Bazley's bounds for two particles in a two-dimensional trap, with van der Waals repulsion

Two particles in ℝ² have H = ½(p₁² + p₂² + r₁² + r₂²) + V in oscillator units, with V = 1000/r⁶ at distance r. E is the lowest level with relative angular momentum 5 (as for polarized fermions) and an unexcited centre of mass.

Bounds are rounded outwards (lower ones down, upper ones up). Gaps and other percentages come from the printed numbers.

Write the state as f(r) times the free r⁵ exp(−r²/4). On f, H = 7 + K + V, and means ⟨…⟩ have the weight r¹¹ exp(−r²/2). Here Krᵏ = k rᵏ − k(k + 10) rᵏ⁻², so Kr² = −24 + 2r². ⟨Krᵏ⟩ = 0 gives ⟨r⁻⁶⟩ = 1/480, ⟨r⁻⁴⟩ = 1/80, ⟨r⁻²⟩ = 1/10, ⟨r²⟩ = 12, ⟨r⁴⟩ = 168, ⟨r⁶⟩ = 2688, ⟨r⁸⟩ = 48384 and ⟨r¹⁰⟩ = 967680.

K has eigenfunctions f₀ = 1 and f₁ = 1 − (1/12)r², at 0 and 2, and ⟨f₁²⟩ = ⟨1 − (1/6)r² + (1/144)r⁴⟩ = 1 − 2 + 7/6 = 1/6. If P projects on the first n, Schwarz's inequality gives Bazley's V ≥ P(PV⁻¹P)⁻¹P. K plus this smaller operator is an n × n matrix with all other levels untouched, so its levels are lower bounds. V⁻¹ = r⁶/1000 needs
⟨f₀|r⁶|f₀⟩ = ⟨r⁶⟩ = 2688
⟨f₀|r⁶|f₁⟩ = ⟨r⁶ − (1/12)r⁸⟩ = 2688 − 4032 = −1344
⟨f₁|r⁶|f₁⟩ = ⟨r⁶ − (1/6)r⁸ + (1/144)r¹⁰⟩ = 2688 − 8064 + 6720 = 1344.
Normalized, V⁻¹ ≈ [[2.688, −3.292], [−3.292, 8.064]], which is inverted before rounding.
n = 1 gives the level 1000/2688 ≈ 0.372 < 2, so E − 7 ≥ 0.372.
For n = 2, inverting and adding K gives [[0.74405, 0.30376], [0.30376, 2.24802]], with lowest eigenvalue 1.496035 − √(0.751985² + 0.30376²) ≈ 0.685 < 4, so E − 7 ≥ 0.685.

From above, ⟨1/r⁶ − (1/12)/r⁴⟩ = 1/480 − 1/960 = 1/960 and ⟨1/r⁶ − (1/6)/r⁴ + (1/144)/r²⟩ = 1/480 − 1/480 + 1/1440 = 1/1440 give the Ritz matrix [[2.083, 2.552], [2.552, 6.167]], with lowest eigenvalue 4.125 − √(2.042² + 2.552²) ≈ 0.857. Here are the bounds on E − 7, with gaps relative to V's shift of this level, about 0.835.
n | lower | upper | gap
1 | 0.372 | 2.084 | 205%
2 | 0.685 | 0.858 | 21%
4 | 0.827 | 0.841 | 1.7%
8 | 0.8330 | 0.8352 | 0.26%
16 | 0.834584 | 0.834645 | 0.0073%
32 | 0.8346074 | 0.8346089 | 0.00018%
The last step divides the gap by 0.0073/0.00018 ≈ 41, and 51% of the rest is the lower bound's, measured from the middle of the final enclosure. Inner projections and Rayleigh–Ritz on 24 powers of r, odd ones included (0.25 s), give 0.834608138 ≤ E − 7 ≤ 0.834608184. Altogether 7.834608138 ≤ E ≤ 7.834608184.